The lowest energy per electron in the attractive Hubbard model on a two-dimensional net with triangles, hexagons and three sites per cell

Spin-½ electrons move on an infinite two-dimensional lattice with sites A, B and C in each cell. Each cell's bonds, with the far end's cell offset in brackets, are of four types:
  α: A–B, A–C, B–A(1,1), C–A(1,1)
  β: B–C
  γ: C–B(0,1)
  δ: A–A(1,1)
Coordination numbers are 6 for A, and 4 for B and C.

  H = −Σ_bonds t T_ij + Σ_sites U d_i,

with T_ij = Σ_σ (c†_iσ c_jσ + h.c.), n_i = n_i↑ + n_i↓ and d_i = n_i↑ n_i↓. Here t = 1 and U = −6. What is the least x = x_c for which H + xN ≥ 0 at every electron number N? Then −x_c is the infimum of the energy per electron.

Bounds are rounded outwards (lower ones down, upper ones up), and Lanczos's values of Δ up. Percentages come from the printed bounds.

A lower bound on x_c. A pair of energy Δ shows that x_c ≥ −Δ/2. At wave vector k the one-electron levels solve ε³ + (2 cos(k₁ + k₂))ε² − (6 + 2 cos k₂ + 4 cos(k₁ + k₂))ε + 4 + 4 cos k₂ = 0. Apply 2 c†_A↑ c†_A↓ + c†_B↑ c†_B↓ + c†_C↑ c†_C↓, summed over the cells R with phase exp(ik·R) at k = (0, 0), to the empty lattice. Lanczos's recursion from this state has the diagonal elements −6, −3.6, −4973/1945, ≈−2.8755, ≈−3.7207 and squared couplings 20, 778/75, ≈12.404, ≈10.194. Numbers marked ≈ are rounded from exact fractions, which the later steps use. Two vectors give Δ = −4.8 − √(1.44 + 20) ≤ −9.4303, and further ones −9.9974, −10.1622 and −10.2200.
A larger basis has every configuration, up to translation, that H reaches in a few steps from a pair within one site. With 103 of them, the lowest Δ is about −10.185 at k = (0, 0), −9.313 at (0, π/2), −7.911 at (0, π), −10.077 at (2π/3, −2π/3), −8.758 at (2π/3, 2π/3), −8.428 at (π, 0) and −10.039 at (π, π). At k = (0, 0) the proved bounds are:
steps | configurations | x_c is at least
1 | 17 | 4.7448
2 | 47 | 5.0189
3 | 103 | 5.0923
4 | 173 | 5.1164
6 | 371 | 5.1284
9 | 805 | 5.1304
One electron at k = (0, 0) has energy at most −4.8284, so x_c ≥ 4.8284, which is no better.

An upper bound. Spread the terms of one cell of H + xN over equivalent places in a cluster operator h, or in several (I, II, …). The whole is then a positive sum of symmetric copies of these, so if the empty state is lowest in each, it is an exact ground state. The table has the least x for which this was proved, with each type of term's total shared equally and with the shares optimized. In equal sharing, each of several clusters counts once for every symmetric copy that it has per cell. The equivalent sites are B ~ C. Sites are named by position, so B10 is site B of cell (1,0).
row | sites | bonds | equal weights | optimized | excess over 5.1304 | seconds
(a) | B00 C00; A00 B00; A00 A11; C00 B01 | 1β; 1α; 1δ; 1γ | 7.685 | 6.492 | 27% | 0.1
(b) | A00 B00 C00; A00 B00 A11; A00 C00 B01 | 2α 1β; 2α 1δ; 1α 1γ | 8.445 | 6.084 | 19% | 0.2
(c) | A00 B00 C00; A00 B00 A11; B00 C00 B01 | 2α 1β; 2α 1δ; 1β 1γ | 7.243 | 6.093 | 19% | 0.2
(d) | A00 B00 C00 A11; A00 C00 B01 A11 | 4α 1β 1δ; 2α 1γ 1δ | 7.722 | 5.902 | 15% | 0.1
(e) | A00 B00 C00 A11; A00 B00 C00 B01 | 4α 1β 1δ; 2α 1β 1γ | 9.679 | 5.919 | 15% | 0.1
(f) | A00 B00 C00 B01 A11 | 4α 1β 1γ 1δ | 6.348 | 5.799 | 13% | 0.1
(g) | A00 B00 C00 B01 A11 C11 | 5α 1β 1γ 1δ | 6.478 | 5.727 | 12% | 0.4
(h) | C00 A01 B01 C01 B02 A12 | 4α 1β 2γ 1δ | 7.063 | 5.743 | 12% | 0.2
(i) | A00 B00 C00 B01 A11 B11 C11 | 6α 2β 1γ 1δ | 6.169 | 5.666 | 10% | 0.9
(j) | B00 C10 A11 B11 C11 B12 A22 | 5α 1β 2γ 1δ | 7.052 | 5.677 | 11% | 0.6

Row (a), with sites numbered from 1 as listed, has bonds β 12 in I, α 12 in II, δ 12 in III and γ 12 in IV. At x = 6.5, take
  h on I = −T_12 − 1.09(d_1 + d_2)/2 + 2.295(n_1 + n_2)/2.
  h on II = −4 T_12 − 1.454 d_1 − 9.819 d_2 + 3.06 n_1 + 8.41 n_2.
  h on III = −T_12 − 4.546(d_1 + d_2)/2 + 3.44(n_1 + n_2)/2.
  h on IV = −T_12 − 1.091(d_1 + d_2)/2 + 2.295(n_1 + n_2)/2.
With 1, 2, … electrons the lowest levels are all positive: about 0.15, 0.004, 1.90, 3.50 on I; 0.92, 0.01, 7.29, 11.67 on II; 0.72, 0.003, 1.89, 2.33 on III; 0.15, 0.004, 1.90, 3.50 on IV. So x_c ≤ 6.5. The table's 6.492 has a separate certificate, not shown, with less rounded coefficients.

Row (b) has bonds α 12 13, β 23 in I, α 12 23, δ 13 in II and α 12, γ 23 in III. At x = 6.09, take
  h on I = −0.308(T_12 + T_13)/2 − T_23 + 0.128 d_1 − 2.705(d_2 + d_3)/2 + 0.089 n_1 + 3.085(n_2 + n_3)/2.
  h on II = −3.384(T_12 + T_23)/2 − T_13 − 6.25(d_1 + d_3)/2 − 6.601 d_2 + 5.908(n_1 + n_3)/2 + 6.01 n_2.
  h on III = −0.308 T_12 − T_23 + 0.122 d_1 − 1.821 d_2 − 0.873 d_3 + 0.093 n_1 + 1.91 n_2 + 1.175 n_3.
The levels are all positive: about 0.001, 0.003, 0.30, 0.60, 2.58, 3.77 on I; 0.85, 0.002, 2.89, 3.97, 9.46, 10.99 on II; 0.003, 0.007, 0.26, 0.52, 2.54, 3.78 on III. So x_c ≤ 6.09. The table's 6.084 has a separate certificate.

Row (f) has bonds α 12 13 25 35, β 23, γ 34, δ 15. At x = 5.8, take
  h = −1.146(T_12 + T_25)/2 − 2.854(T_13 + T_35)/2 − T_23 − T_34 − T_15 − 6(d_1 + d_5)/2 − 3.106 d_2 − 9.02 d_3 + 0.126 d_4 + 5.8(n_1 + n_5)/2 + 3.055 n_2 + 8.028 n_3 + 0.517 n_4.
The levels are all positive: about 0.25, 0.002, 0.51, 1.09, 3.79, 4.55, 7.44, 8.44, 15.17, 16.80. So x_c ≤ 5.8. The table's 5.799 has a separate certificate.

Row (g) has bonds α 12 13 25 35 56, β 23, γ 34, δ 15. At x = 5.73, take
  h = −0.288 T_12 − 0.98 T_13 − 0.668 T_25 − 1.478 T_35 − 0.586 T_56 − T_23 − T_34 − T_15 − 2.036 d_1 − 3.964 d_5 − 2.88 d_2 − 8.373 d_3 − 0.283 d_4 − 0.464 d_6 + 2.104 n_1 + 3.626 n_5 + 2.754 n_2 + 7.29 n_3 + 0.693 n_4 + 0.723 n_6.
The levels are all positive: about 0.29, 0.004, 0.54, 0.87, 1.57, 2.00, 4.12, 4.72, 7.70, 8.93, 14.94, 16.38. So x_c ≤ 5.73. The table's 5.727 has a separate certificate.

Row (i) is best, and equal weights reach only 6.169. Result: 5.1304 ≤ x_c ≤ 5.666. So no larger complex can lie more than 0.5356 per electron below the best of the trial states. The upper bound comes from row (i), by a separate certificate that is not shown.